Ising octahedron of six spins with a mode that reaches two spins

With Pauli matrices X, Y, Z, and no cut-off on the quanta, whose energy is the unit,
H = h + a†a + gV(a + a†), g = 0.6,
h = 0.25(X₁ + X₂ + X₃ + X₄ + X₅ + X₆) + 0.25(Z₁Z₂ + Z₁Z₃ + Z₁Z₄ + Z₁Z₅ + Z₂Z₃ + Z₂Z₄ + Z₂Z₆ + Z₃Z₅ + Z₃Z₆ + Z₄Z₅ + Z₄Z₆ + Z₅Z₆),
V = Z₂ + Z₆.
Enclose the lowest energy E.

Bounds are rounded outwards (lower ones down, upper ones up). Gaps come from the printed numbers.

h has the lowest level −1.967. With |A|² = A†A, dropping |a + gV|² leaves h − 0.36V² ≥ −3.041, where
V² = 2 + 2Z₂Z₆.
The bound ignores the commutators
C = [h, V] = −0.5i(Y₂ + Y₆),
D = [V, C] = −X₂ − X₆,
C†C = 0.5 + 0.5Y₂Y₆.

Eigenstates have ⟨[H, Va]⟩ = ⟨(C − V)a − gV²⟩ = 0. Adding cg times this and its adjoint turns the square into |a + g(1 − c)V − gcC|², and leaves h − g²[(1 + c²)V² − c(1 − c)D + c²C†C]. Its lowest level, a lower bound on E for any c, is at least −3.036 at c = 0.02, −3.034 at 0.03, −3.032 at 0.05, −3.032 at 0.1 and −3.042 at 0.15 (near the best of eleven values tried, 20 ms in all). For c = 0.05 the operator is
h − 0.3609V² + 0.0171D − 0.0009C†C = −0.72225 + 0.25(X₁ + X₃ + X₄ + X₅) + 0.2329(X₂ + X₆) + 0.25(Z₁Z₂ + Z₁Z₃ + Z₁Z₄ + Z₁Z₅ + Z₂Z₃ + Z₂Z₄ + Z₃Z₅ + Z₃Z₆ + Z₄Z₅ + Z₄Z₆ + Z₅Z₆) − 0.00045Y₂Y₆ − 0.4718Z₂Z₆.

The adiabatic bound works with the coordinate q = (a + a†)/2 instead. The zero-point energy of an oscillator of frequency κ gives a†a ≥ (1 − κ²)q² − (1 − κ)/2, and what is left can be minimized at each q. The lowest level of h + 1.2qV is concave in q, so it lies above its chords, and its slope is at most 2.4 in size. At q = 0, ±0.2, …, ±1.4 it is at least −1.967, −2.172, −2.572, −3.018, −3.48, −3.949, −4.422, −4.896. With κ = 0.15 the worst piece is −1.578 − 2.37q + 0.9775q² − 0.425, at q ≈ 1.212, so E ≥ −3.440. A finer and wider grid gives −3.439 at κ = 0.15, and a coherent state at q = 1.2 gives E ≤ −2.981.

Ritz gives −2.434 with 1 quantum, −2.736 with 2, −2.954 with 4 and −2.99130 with 8. From below, E ≥ x if every 64×64 pivot Fₙ = h + n − x − (n + 1)g²VFₙ₊₁⁻¹V is positive, where a completed square shows Fₙ ≥ n/2 for large n. With that and Ritz at 20 quanta, E is in [−2.9914107, −2.9914106] (80 ms). Relative to the shift from h's level (≈ 1.02) the gaps are 4.9% (square), 4.0% (commutator) and 44% (adiabatic).

uncertified means | h | V² | D | C†C
lowest level at c = 0 | −1.69 | 3.74 | 0.78 | 0.39
at c = 0.05 | −1.68 | 3.77 | 0.73 | 0.39
Ritz state, with ⟨a†a⟩ ≈ 1.4 | −1.60 | 3.90 | 0.41 | 0.50

As g varies, with the lower bounds on the left:
g | square | commutator (c) | adiabatic (κ) | E | coherent state
0.15 | −2.004 | −2.000 (0.2) | −2.065 (0.82) | [−1.993, −1.992] | −1.966
0.3 | −2.146 | −2.134 (0.15) | −2.348 (0.5) | [−2.103, −2.102] | −2.013
0.45 | −2.478 | −2.464 (0.1) | −2.806 (0.3) | [−2.417, −2.416] | −2.381
0.6 | −3.041 | −3.032 (0.05) | −3.439 (0.15) | [−2.992, −2.991] | −2.981
0.9 | −4.786 | −4.781 (0.03) | −5.242 (0.1) | [−4.761, −4.760] | −4.759
1.2 | −7.287 | −7.284 (0.02) | −7.761 (0.05) | [−7.272, −7.271] | −7.271